Closed-walk bounds for the Γ-matrix Kitaev model on the doubly decorated square lattice, K = (1, 1)

Spins 3/2, each with five anticommuting Hermitian matrices Γ that square to 1, sit on the infinite square lattice with two extra sites in a row on every bond. Its 2D cell has five sites (A, B1 to B4), and B2(−1,0) is B2 shifted by (−1,0) cells. Each cell's six bonds form two symmetry classes:
class 1, K₁ = 1: A–B1, A–B2, A–B3, A–B4 (making four-arm stars)
class 2, K₂ = 1: B1–B2(−1,0), B3–B4(0,−1) (making dimers)
A site uses a different Γ for each of its bonds in H = Σ K ΓᵢΓⱼ. Bound the ground-state energy per site, e, without assuming a flux sector.

Bounds are rounded outwards (lower ones down, upper ones up). Gaps come from the printed bounds.

Kitaev's mapping turns H into free Majorana fermions with conserved bond signs uᵢⱼ = −uⱼᵢ = ±1. For the best signs, e = −⟨|ε|⟩/2, averaged over the eigenvalues ε of Mᵢⱼ = iKuᵢⱼ. Row sums show |ε| ≤ 4. The moments μₙ = ⟨εⁿ⟩ count closed walks, and odd loops cancel against their reverses. Let w₁ be the mean product of iu around these loops, from −1 (π flux) to 1:
w₁: A–B2–B1(1,0)–A(1,0)–B4(1,0)–B3(1,1)–A(1,1)–B1(1,1)–B2(0,1)–A(0,1)–B3(0,1)–B4, one dodecagon a cell
With ΣK² = 4 at A and 2 at B1,
  μ₂ = 12/5
  μ₄ = 52/5
  μ₆ = 264/5
  μ₈ = 1412/5
  μ₁₀ = 7752/5
  μ₁₂ = 43336/5 + (24/5)w₁
  μ₁₄ = 245712/5 + 112w₁
  μ₁₆ = 1409252/5 + 1600w₁

Cauchy–Schwarz gives e ≥ −√μ₂/2 ≥ −0.7746. An even polynomial that touches t = |ε| from above at 1 and 5/2 uses more:
  1475 + 2211t² − 272t⁴ + 16t⁶ − 3430t = (t − 1)²(2t − 5)²(59 + 28t + 4t²) ≥ 0.
Averaging gives 3430⟨|ε|⟩ ≤ 23987/5 for any flux. So e ≥ −23987/34300 > −0.6994.

For a trial sector, take u = 1 along each bond as listed, but −1 on A(0,1)–B3(0,1), repeated by (1,1) and (1,−1). Then w₁ = −1, and this sector has μ₄ = 52/5 and μ₆ = 264/5. Hölder's inequality gives e ≤ −√(μ₂³/μ₄)/2 ≤ −0.5764, and polynomials under |ε| of degree 8, 12, 16, 20 and 60 give −0.6478, −0.6690, −0.6717, −0.6780 and −0.6811. An uncertified band sum is −0.6812.

Any even polynomial above |ε| on [0, 4] bounds e from below once every loop is given its worst flux. A linear program picks one of each degree, and Sturm's theorem checks it. The last two columns describe the uncertified optimum.
degree | loop types | e ≥ | relative gap to −0.6811 | touches at t | w₁
2 | 0 | −0.7746 | 14% | 1.5 | –
4 | 0 | −0.7489 | 10% | 1.4, 4.0 | –
6 | 0 | −0.6958 | 2.2% | 0.9, 2.3 | –
8 | 0 | −0.6941 | 1.9% | 0.9, 2.3, 4.0 | –
10 | 0 | −0.6885 | 1.1% | 0.7, 1.8, 2.4 | –
12 | 1 | −0.6881 | 1.0% | 0.7, 1.7, 2.4, 4.0 | −1
14 | 1 | −0.6834 | 0.34% | 0.5, 1.1, 2.1, 2.4 | −0.59
16 | 1 | −0.6831 | 0.29% | 0.4, 1.0, 2.0, 2.4 | −0.92
18 | 2 | −0.6822 | 0.16% | 0.4, 1.0, 2.0, 2.3, 2.4 | −1
20 | 2 | −0.6821 | 0.15% | 0.4, 1.0, 2.0, 2.2, 2.4 | −1

The best lower bound is the table's entry for degree 20, from a separate polynomial that isn't printed. So −0.6821 ≤ e ≤ −0.6811. At degree 20, and using that two loops' signs can fix a third's, w₁ ≥ −0.16 would force e ≥ −0.6810, so over 58% of those dodecagons have π flux.